Proving Temple's hypothesis for ¹Σ⁺, ³Σ⁺ and ³Π in two electrons on three charges 5/4 (line with spacings R and 2R, R = 1.25 bohr)

Two electrons move in the continuum around fixed point charges: X(1), X(2) and X(3) lie on a line in that order, with spacings R and 2R, where R = 1.25. In atomic units Ĥ = h₁ + h₂ + 1/r₁₂, with h = −∇²/2 − (5/4)/r_X(1) − (5/4)/r_X(2) − (5/4)/r_X(3). Energies omit the Coulomb energy among the centres, (25/16)/1.25 + (25/16)/2.5 + (25/16)/3.75 ≈ 2.292. The point group is C∞v, of whose rotations about the z axis only multiples of 45° are used to sort the states. In each of the sectors ¹Σ⁺ (totally symmetric), ³Σ⁺ and ³Π (transforming like x), the levels are E₀ ≤ E₁ ≤ …, with each multiplet counted once. How much repulsion must a bound on E₁ keep for Temple's inequality to bound E₀?

Bounds are rounded outwards (lower ones and ρ down, upper ones up). Gaps and widths come from the printed numbers, and the gaps are rounded up.

For a normalized ψ of K symmetrized correlated Gaussians, λ = ⟨Ĥ⟩ is an upper bound and r = (Ĥ − λ)ψ is the residual. If λ < ρ ≤ E₁, then (Ĥ − E₀)(Ĥ − ρ) ≥ 0, which gives Temple's E₀ ≥ λ − ‖r‖²/(ρ − λ). Even with half its kinetic energy, h is certified to stay above −3.4. So with T the electrons' kinetic energy and any s > 0, Ĥ + c ≥ (T + s)/2 for c = 6.8 + s/2. Dividing the product by Ĥ + c discounts the residual's short wavelengths, and gives the weighted bound E₀ ≥ λ − μ(ρ + c)/(ρ − λ) for a certified μ ≥ 2⟨r|(T + s)⁻¹|r⟩. Both norms are rounded up far enough to cover the rounding of λ.

The states of h below −0.314 are counted by the eigenvalues above 1 of its Birman–Schwinger kernel. Expanding that in 1518 Sturmians, with a bound on the rest, shows that eigenvalue number 32 is at most 0.975, so there are only 31: 11×σ + 6×π + 3×δ + φ. Gaussian orbitals |i⟩ approximate those, and 5×σ + 3×π + δ more, marked °, allow for correlation. Bounds on their residuals prove h ≥ Σ eᵢ|i⟩⟨i| − 0.314(1 − P), where P projects on all 44. These are the main ones used below, with their radius about the centre of charge, their mean inverse distance from each kind of centre (which shows where they sit) and their e:

orbital | √⟨r²⟩ | ⟨1/r_X(1)⟩ | ⟨1/r_X(2)⟩ | ⟨1/r_X(3)⟩ | e
1σ | 1.42 | 1.11 | 1.29 | 0.35 | −2.3406
2σ | 2.13 | 0.50 | 0.52 | 1.06 | −1.6601
3σ | 2.24 | 0.81 | 0.80 | 0.62 | −1.2887
1π | 2.37 | 0.49 | 0.55 | 0.34 | −1.0882
4σ | 3.2 | 0.43 | 0.45 | 0.34 | −0.8843
2π | 3.3 | 0.35 | 0.36 | 0.40 | −0.7603
5σ | 4.2 | 0.28 | 0.30 | 0.37 | −0.6994
6σ | 4.9 | 0.33 | 0.34 | 0.27 | −0.5820
3π | 4.9 | 0.27 | 0.30 | 0.22 | −0.5700
4π | 4.7 | 0.26 | 0.25 | 0.27 | −0.4700
5π | 6.3 | 0.20 | 0.21 | 0.22 | −0.4238
10σ | 8.3 | 0.19 | 0.20 | 0.16 | −0.3465
8π° | 4.1 | 0.46 | 0.44 | 0.47 | −0.1835
13σ° | 4.3 | 0.44 | 0.54 | 0.51 | −0.1390
15σ° | 3.9 | 0.74 | 1.28 | 0.44 | −0.0013

Without repulsion a configuration has its bare energy, the sum of its e. A state with an electron outside P is only known to lie above −2.3406 − 0.314 = −2.6546, a ceiling on every bound from these orbitals. Bazley's projection restores part of the repulsion: by Cauchy–Schwarz, 1/r₁₂ is at least the operator that is (Q r₁₂ Q)⁻¹ on a set Q of configurations and 0 elsewhere, so that replacement lowers every level. A bound is set either by an eigenvalue of the matrix inside Q or by something left outside. Q starts from the lowest two configurations. Each later step adds the lowest one outside if that holds the bound down, and otherwise the one that gains most at that step. The first few give a certificate: with their bare energies D on a diagonal and a rounded matrix M ≥ Q r₁₂ Q, completing squares in D + M⁻¹ − x leaves as many negative ones as there are eigenvalues below x. That is done with the exact M⁻¹ and shown rounded, without terms under 0.0005, and rounding M and x can leave it a little below the table's row for the same configurations. The conclusions use each table's last row, and not these short certificates. Each table also shows how far below λ the two bounds on E₀ fall with that ρ, rounded up.

¹Σ⁺ has 16·17/2 (σ⊗σ) + 9·10/2 (π⊗π) + 4·5/2 (δ⊗δ) + 1·2/2 (φ⊗φ) = 192 configurations. With K = 256 (28 s), λ = −3.8821963, ‖r‖² = 0.0300, s = 1, c = 7.3 and μ = 4.05×10⁻⁶.

added to Q | its bare energy | ρ set by | ρ | ρ − λ | Temple gap | weighted gap
nothing |  | 1σ 2σ | −4.001 | −0.1188037 | no bound | no bound
(1σ)² | −2.3406 − 2.3406 = −4.6812 | Q's matrix | −3.991 | −0.1088037 | no bound | no bound
1σ 2σ | −2.3406 − 1.6601 = −4.0007 | 1σ 3σ | −3.630 | 0.2521963 | 0.119 | 0.0000590
1σ 3σ | −2.3406 − 1.2887 = −3.6293 | Q's matrix | −3.595 | 0.2871963 | 0.105 | 0.0000523
1σ 5σ | −2.3406 − 0.6994 = −3.0400 | Q's matrix | −3.591 | 0.2911963 | 0.104 | 0.0000516
(3σ)² | −1.2887 − 1.2887 = −2.5774 | Q's matrix | −3.587 | 0.2951963 | 0.102 | 0.0000510
1σ 13σ° | −2.3406 − 0.1390 = −2.4796 | Q's matrix | −3.584 | 0.2981963 | 0.101 | 0.0000505
all 192 |  | Q's matrix | −3.560 | 0.3221963 | 0.0932 | 0.0000471

In this order it takes two configurations to lift ρ above λ. For the first three, with x = −3.596:

rows of M | rows of M⁻¹, to four decimals | diagonal of D + M⁻¹ − x
1.449  −0.236  0.196 | 0.7049  0.0512  −0.0474 | −0.3803
−0.236  2.554  −0.751 | 0.0512  0.4412  0.1529 | 0.0365
0.196  −0.751  2.102 | −0.0474  0.1529  0.5348 | 0.5015

The quadratic form is about 0.501(v₃ − 0.095v₁ + 0.305v₂)² − 0.385(v₁ − 0.171v₂)² + 0.0011v₂². Outside Q nothing is below (2σ)² at −3.3202, so E₁ ≥ −3.596, against the table's −3.595.

³Σ⁺ has 16·15/2 (σ⊗σ) + 9·8/2 (π⊗π) + 4·3/2 (δ⊗δ) = 162 configurations. With K = 256 (28 s), λ = −3.6275381, ‖r‖² = 0.0249, s = 2, c = 7.8 and μ = 2.73×10⁻⁶.

added to Q | its bare energy | ρ set by | ρ | ρ − λ | Temple gap | weighted gap
nothing |  | 1σ 3σ | −3.630 | −0.0024619 | no bound | no bound
1σ 2σ | −2.3406 − 1.6601 = −4.0007 | 1σ 3σ | −3.630 | −0.0024619 | no bound | no bound
1σ 3σ | −2.3406 − 1.2887 = −3.6293 | 1σ 4σ | −3.225 | 0.4025381 | 0.0619 | 0.0000311
1σ 4σ | −2.3406 − 0.8843 = −3.2249 | Q's matrix | −3.193 | 0.4345381 | 0.0574 | 0.0000290
1σ 6σ | −2.3406 − 0.5820 = −2.9226 | Q's matrix | −3.188 | 0.4395381 | 0.0567 | 0.0000287
1σ 15σ° | −2.3406 − 0.0013 = −2.3419 | Q's matrix | −3.184 | 0.4435381 | 0.0562 | 0.0000285
1σ 10σ | −2.3406 − 0.3465 = −2.6871 | Q's matrix | −3.181 | 0.4465381 | 0.0558 | 0.0000283
all 162 |  | Q's matrix | −3.155 | 0.4725381 | 0.0527 | 0.0000269

In this order it takes two configurations to lift ρ above λ. For the first three, with x = −3.196:

rows of M | rows of M⁻¹, to four decimals | diagonal of D + M⁻¹ − x
2.89  −0.48  −0.12 | 0.3582  0.0703  0.0130 | −0.4465
−0.48  2.44  0.03 | 0.0703  0.4237  −0.0014 | −0.0096
−0.12  0.03  3.14 | 0.0130  −0.0014  0.3190 | 0.2901

The quadratic form is about −0.446(v₁ − 0.157v₂ − 0.029v₃)² + 0.290(v₃ + 0.002v₂)² + 0.0015v₂². Outside Q nothing is below 1σ 5σ at −3.0400, so E₁ ≥ −3.196, against the table's −3.193.

³Π has 16·9 (σ⊗π) + 9·4 (π⊗δ) + 4·1 (δ⊗φ) = 184 configurations. With K = 256 (45 s), λ = −3.008542, ‖r‖² = 0.0324, s = 2, c = 7.8 and μ = 1.33×10⁻⁵. This ψ also reaches ³Φ, which Bazley's bound puts above −2.6546.

added to Q | its bare energy | ρ set by | ρ | ρ − λ | Temple gap | weighted gap
nothing |  | 1σ 2π | −3.101 | −0.092458 | no bound | no bound
1σ 1π | −2.3406 − 1.0882 = −3.4288 | Q's matrix | −3.037 | −0.028458 | no bound | no bound
1σ 2π | −2.3406 − 0.7603 = −3.1009 | 1σ 3π | −2.911 | 0.097542 | 0.333 | 0.000667
1σ 3π | −2.3406 − 0.5700 = −2.9106 | 1σ 4π | −2.811 | 0.197542 | 0.165 | 0.000336
1σ 4π | −2.3406 − 0.4700 = −2.8106 | Q's matrix | −2.804 | 0.204542 | 0.159 | 0.000325
1σ 8π° | −2.3406 − 0.1835 = −2.5241 | Q's matrix | −2.801 | 0.207542 | 0.157 | 0.000321
1σ 5π | −2.3406 − 0.4238 = −2.7644 | Q's matrix | −2.799 | 0.209542 | 0.155 | 0.000318
all 184 |  | Q's matrix | −2.791 | 0.217542 | 0.149 | 0.000307

In this order it takes two configurations to lift ρ above λ. For the first three, with x = −2.805:

rows of M | rows of M⁻¹, to four decimals | diagonal of D + M⁻¹ − x
2.56  −0.34  −0.57 | 0.4061  0.0360  0.0481 | −0.2177
−0.34  3.49  0.26 | 0.0360  0.2909  −0.0119 | −0.0050
−0.57  0.26  4.62 | 0.0481  −0.0119  0.2231 | 0.1175

The quadratic form is about −0.218(v₁ − 0.165v₂ − 0.221v₃)² + 0.128(v₃ − 0.031v₂)² + 0.0009v₂². Outside Q nothing is below 1σ 4π at −2.8106, so E₁ ≥ −2.8106.

Below, E₀ is enclosed by λ and the smallest gap. Separate Ritz calculations bound E₁ from above. The width of E₀'s enclosure is given relative to the ionization energy (the ion's ground energy, from a separate trial function, less this level's upper bound: −2.339 + 3.882 = 1.543 for ¹Σ⁺, −2.339 + 3.627 = 1.288 for ³Σ⁺, −2.339 + 3.008 = 0.669 for ³Π).

sector | leading configurations of E₀ → E₁ (uncertified) | E₀ | width | E₁ | E₁ − E₀
¹Σ⁺ | (1σ)² (88%) → 1σ 2σ (81%) | [−3.8822434, −3.8821963] | 0.0031% | [−3.56, −3.545] | [0.322, 0.338]
³Σ⁺ | 1σ 2σ (96%) → 1σ 3σ (93%) | [−3.6275650, −3.6275381] | 0.0021% | [−3.155, −3.144] | [0.472, 0.484]
³Π | 1σ 1π (91%) → 1σ 2π (85%) | [−3.008849, −3.008542] | 0.046% | [−2.791, −2.783] | [0.217, 0.226]

The lowest triplet is ³Σ⁺, as the same methods give ³Π ≥ −3.008849, ³Δ ≥ −2.7026 and at least −2.6546 in every other sector.